Lehmann's bounds on four ¹Σg⁺ levels of He₃⁴⁺ (line, R = 0.8 bohr)

Two electrons move in the continuum around fixed nuclei: He(1), He(2) and He(3) lie on a line in that order, with spacing R, where R = 0.8. In atomic units Ĥ = h₁ + h₂ + 1/r₁₂, with h = −∇²/2 − 2/r_He(1) − 2/r_He(2) − 2/r_He(3). Energies omit the nuclear repulsion, 2·4/0.8 + 4/1.6 = 12.5. The point group is D∞h, of whose rotations about the z axis only multiples of 45° are used to sort the states. In the sector ¹Σg⁺ (totally symmetric), the levels are E₀ ≤ E₁ ≤ …, with each multiplet counted once. Enclose the lowest few together.

Energy bounds are rounded outwards (lower ones and ρ down, upper ones up), and certified gaps are rounded up. Heights above E₀ and their percentages come from the printed bounds.

The states of h below −0.87 are counted by the eigenvalues above 1 of its Birman–Schwinger kernel. Expanding that in 1950 Sturmians, with a bound on the rest, shows that eigenvalue number 31 is at most 0.955, so there are only 30: 6×σg + 4×σu + 4×πu + 2×πg + 2×δg + δu + φu. Gaussian orbitals |i⟩ approximate those, and 3×σg + πg + δg + 2×πu + 2×σu more allow for correlation. Bounds on their residuals prove h ≥ Σ eᵢ|i⟩⟨i| − 0.87(1 − P), where P projects on all 43. These are the main ones used below, with their radius about the centre of charge, their mean inverse distance from each kind of centre (which shows where they sit) and their e:

orbital | √⟨r²⟩ | ⟨1/r_He(1)⟩ | ⟨1/r_He(2)⟩ | e
1σg | 0.705 | 1.37 | 2.22 | −6.947
1σu | 1.02 | 1.59 | 1.19 | −5.021
2σg | 1.39 | 1.08 | 1.35 | −3.137
3σg | 1.8 | 0.78 | 0.71 | −2.393
4σg | 3.0 | 0.47 | 0.57 | −1.521
5σg | 3.5 | 0.42 | 0.39 | −1.269
6σg | 5.1 | 0.28 | 0.33 | −0.909

Without repulsion a configuration has its bare energy, the sum of its e. A state with an electron outside P is only known to lie above −6.947 − 0.87 = −7.817, a ceiling on every bound from these orbitals. Bazley's projection restores part of the repulsion: by Cauchy–Schwarz, 1/r₁₂ is at least the operator that is (Q r₁₂ Q)⁻¹ on a set Q of configurations and 0 elsewhere, so that replacement lowers every level.

Alone in Q, a configuration is lifted by 1/⟨r₁₂⟩, which is less than its true ⟨1/r₁₂⟩, while the others stay at their bare energies. The lowest few are:

sector | configuration | bare | ⟨r₁₂⟩ | bare + 1/⟨r₁₂⟩ | ⟨1/r₁₂⟩
¹Σg⁺ | (1σg)² | −6.947 − 6.947 = −13.894 | 0.9031 | −12.79 | 1.47
¹Σg⁺ | 1σg 2σg | −6.947 − 3.137 = −10.084 | 1.368 | −9.35 | 1.15
¹Σg⁺ | (1σu)² | −5.021 − 5.021 = −10.042 | 1.286 | −9.26 | 1.14
¹Σg⁺ | 1σg 3σg | −6.947 − 2.393 = −9.340 | 1.760 | −8.77 | 0.730
¹Σg⁺ | 1σg 4σg | −6.947 − 1.521 = −8.468 | 2.874 | −8.12 | 0.500
¹Σg⁺ | 1σg 5σg | −6.947 − 1.269 = −8.216 | 3.340 | −7.92 | 0.392
¹Σg⁺ | 1σg 6σg | −6.947 − 0.909 = −7.856 | 4.855 | −7.65 | 0.295

That projection supplies a ρ ≤ Eₙ. Take the lowest n Ritz functions ψ of K correlated Gaussians, with upper bounds λ and residuals r = (Ĥ − λ)ψ. If their matrix of (Ĥ − x)(Ĥ − ρ) has k negative eigenvalues, then at least k levels lie between x and ρ, so Eₙ₋ₖ > x. That is Lehmann's bound. Even with half its kinetic energy, h is certified to stay above −9.4. So with T the electrons' kinetic energy and any s > 0, Ĥ + c ≥ (T + s)/2 for c = 18.8 + s/2. Dividing the product by Ĥ + c gives a weighted bound, in which (ρ + c)μ takes the place of ‖r‖² when x is near λ, for a certified μ ≥ 2⟨r|(T + s)⁻¹|r⟩. For comparison, "one by one" estimates the gap from applying that to single functions from the top down, each taking as its ρ the better of the result for the level above and Bazley's bound on it.

¹Σg⁺ has 9·10/2 (σg⊗σg) + 6·7/2 (σu⊗σu) + 6·7/2 (πu⊗πu) + 3·4/2 (πg⊗πg) + 3·4/2 (δg⊗δg) + 1·2/2 (δu⊗δu) + 1·2/2 (φu⊗φu) = 101 configurations. With Q made from the lowest orbitals:

orbitals | size of Q | E₀ ≥ | E₁ ≥ | E₂ ≥ | E₃ ≥ | E₄ ≥
1 | 1 | −12.787 | −10.084 | −10.042 | −9.340 | −8.468
2 | 2 | −12.751 | −10.084 | −9.340 | −9.221 | −8.468
4 | 3 | −12.741 | −10.084 | −9.340 | −9.220 | −8.468
5 | 5 | −12.698 | −9.375 | −9.340 | −9.043 | −8.468
8 | 9 | −12.693 | −9.374 | −9.049 | −8.705 | −8.468
13 | 14 | −12.685 | −9.361 | −9.046 | −8.701 | −8.468
18 | 29 | −12.676 | −9.343 | −9.026 | −8.680 | −8.080
30 | 49 | −12.670 | −9.334 | −9.019 | −8.678 | −8.066
37 | 67 | −12.662 | −9.330 | −8.998 | −8.644 | −8.064
43 | 101 | −12.596 | −9.258 | −8.954 | −8.607 | −8.023

Take n = 4, ρ = −8.023, s = 5 and c = 21.3. In brackets is each Ritz value's gap to its weighted lower bound, with both rounded outwards:

K | λ₀ | λ₁ | λ₂ | λ₃ | seconds
8 | −12.413 (5.348) | −9.001 (4.177) | −8.747 (3.806) | −8.197 (4.035) | 0.6
16 | −12.497 (0.236) | −9.146 (2.943) | −8.851 (1.899) | −8.454 (1.837) | 1.2
32 | −12.522 (0.069) | −9.196 (0.402) | −8.904 (0.567) | −8.544 (0.787) | 2.6
64 | −12.531 (0.011) | −9.208 (0.055) | −8.917 (0.063) | −8.561 (0.165) | 7.5
128 | −12.5323 (0.0011) | −9.2107 (0.0057) | −8.9186 (0.0070) | −8.564 (0.023) | 23
256 | −12.53243 (0.00014) | −9.21092 (0.00072) | −8.91877 (0.00082) | −8.5645 (0.0026) | 85

At K = 256, the certified gaps compare with the estimates from the matrix's diagonal alone:

level | ‖r‖²/(ρ − λ) | unweighted gap | μ(ρ + c)/(ρ − λ) | weighted gap | one by one
E₀ | 0.591/4.50943 ≈ 0.13 | 0.14 | 4.41×10⁻⁵·13.277/4.50943 ≈ 0.00013 | 0.00014 | 0.00016
E₁ | 0.524/1.18792 ≈ 0.44 | 0.45 | 6.42×10⁻⁵·13.277/1.18792 ≈ 0.00072 | 0.00072 | 0.0027
E₂ | 0.485/0.89577 ≈ 0.54 | 0.71 | 5.48×10⁻⁵·13.277/0.89577 ≈ 0.00081 | 0.00082 | 0.0020
E₃ | 0.567/0.5415 ≈ 1.0 | 0.89 | 0.000101·13.277/0.5415 ≈ 0.0025 | 0.0026 | 0.0025

level | leading configurations (uncertified) | best enclosure | height above E₀
E₀ | (1σg)² 97% | [−12.53257, −12.53243] | —
E₁ | 1σg 2σg 52%, (1σu)² 43% | [−9.21164, −9.21092] | [3.32079, 3.32165] (±0.013%)
E₂ | (1σu)² 34%, 1σg 3σg 30% | [−8.91959, −8.91877] | [3.61284, 3.61380] (±0.013%)
E₃ | 1σg 3σg 64%, (1σu)² 18% | [−8.5671, −8.5645] | [3.96533, 3.96807] (±0.035%)